Delsarte–Yudin bounds for 30 axes on ℝP³ with the soft-core repulsion 1/(1 + (r/0.7)⁶)

N = 30 undirected axes in ℝ⁴ act as classical particles. Two at an angle θ have the distance r = sin θ. (As unit quaternions they are orientations of a rigid body, and θ is half the rotation angle.) The energy E sums 1/(1 + (r/0.7)⁶) over all 435 pairs, and E₀ is its minimum. Particles may coincide.

Bounds are rounded outwards (lower ones down, upper ones up). Gaps and the slack on the trial come from the printed bounds.

Write 1/(1 + (r/0.7)⁶) as f(t), with t = cos²θ. The zonal polynomials of ℝP³ are P₁ = (4t − 1)/3, P₂ = (16t² − 12t + 1)/5, P₃ = (64t³ − 80t² + 24t − 1)/7, P₄ = (256t⁴ − 448t³ + 240t² − 40t + 1)/9, P₅ = (1024t⁵ − 2304t⁴ + 1792t³ − 560t² + 60t − 1)/11, … By the addition theorem, each structure factor S_k = 1 + (1/15) Σ_pairs P_k(t) is a sum of squares. For h = Σ c_k P_k,
E = 450 c₀ − 15 h(1) + Σ_pairs (f − h) + 15 Σ_(k≥1) c_k S_k,
so E₀ ≥ 450 c₀ − 15 h(1) if h ≤ f and c₁, c₂, … ≥ 0. Numerically f = 0.288 + 0.727 P₁ + 0.246 P₂ − 0.168 P₃ − 0.141 P₄ − 0.000463 P₅ + 0.0410 P₆ + … The negative P₃ term rules out h = f.

Linear programs find h, and interval arithmetic proves h ≤ f. The dual optimum (uncertified) gives a particle w partners at each contact point t, and its first negative S_k shows the least degree worth trying next.
degree | t (w) with w ≥ 0.01 | f(t) | lower bound | next S_k ≤ −0.002 (k ≤ 20) | seconds
1 | 0.224 (29) | 0.201 | 87.5 | S₂ = −4.1 | 0.04
2 | 0.167 (27), 1 (2) | 0.169, 1 | 98.424 | – | 0.04

The best of 300 descents puts the particles on 10 sites, to within r = 0.02: 10 sites holding 3. Pairs of sites lie at t = 0.029 (×3), 1/9 (×6), 0.172 (×12), 0.195 (×24). Its S_k start 9.4×10⁻⁵, 0.18, 6.7, 0.91, 2.9, 4.4. Its verified energy gives 98.424 ≤ E₀ ≤ 99.125. Random positions average 125.31, so the correlation energy (the amount that the upper bound saves) is 26.19. Relative to the correlation energy, the gap is 44% at degree 1 and 2.7% at 2.

A short certificate is exactly
h = 0.2519 + 0.564 P₁ + 0.184 P₂,
with h ≤ f proved on 10 subintervals. It has h(1) = 0.9999 against f(1) = 1, so E₀ ≥ 98.356. Its slack on the trial is 0.769. From unrounded values, the S_k supply 65.6% of that, including S₂ (65.5%). The table shares out the rest, assigning the trial's pairs to the nearest local minimum of f − h.
t | P₁, P₂ | f | h | pairs | share of slack
0.169 | −0.108, −0.114 | 0.1701 | 0.1700 | 405 | 34.0%
1 | 1, 1 | 1.0000 | 0.9999 | 30 | 0.4%

The same h gives E₀ ≥ 0.12595N² − 0.49995N for every N.
N | lower | trial's sites × occupancy | upper
28 | 84.74 | 6×3 + 5×2 | 85.90
29 | 91.42 | 7×3 + 4×2 | 92.61
30 | 98.356 | 10×3 | 99.125
31 | 105.53 | 1×4 + 9×3 | 106.66
32 | 112.97 | 1×4 + 9×3 + 1×1 | 114.27

Must particles come close? If all pairs have r ≥ r₀, h ≤ f is only needed there, and degree 20 gives E ≥ 98.537 for r₀ = 0.05, E ≥ 98.890 for r₀ = 0.1 and E ≥ 100.51 for r₀ = 0.2. The last exceeds the upper bound, so every ground state has a pair with r < 0.2.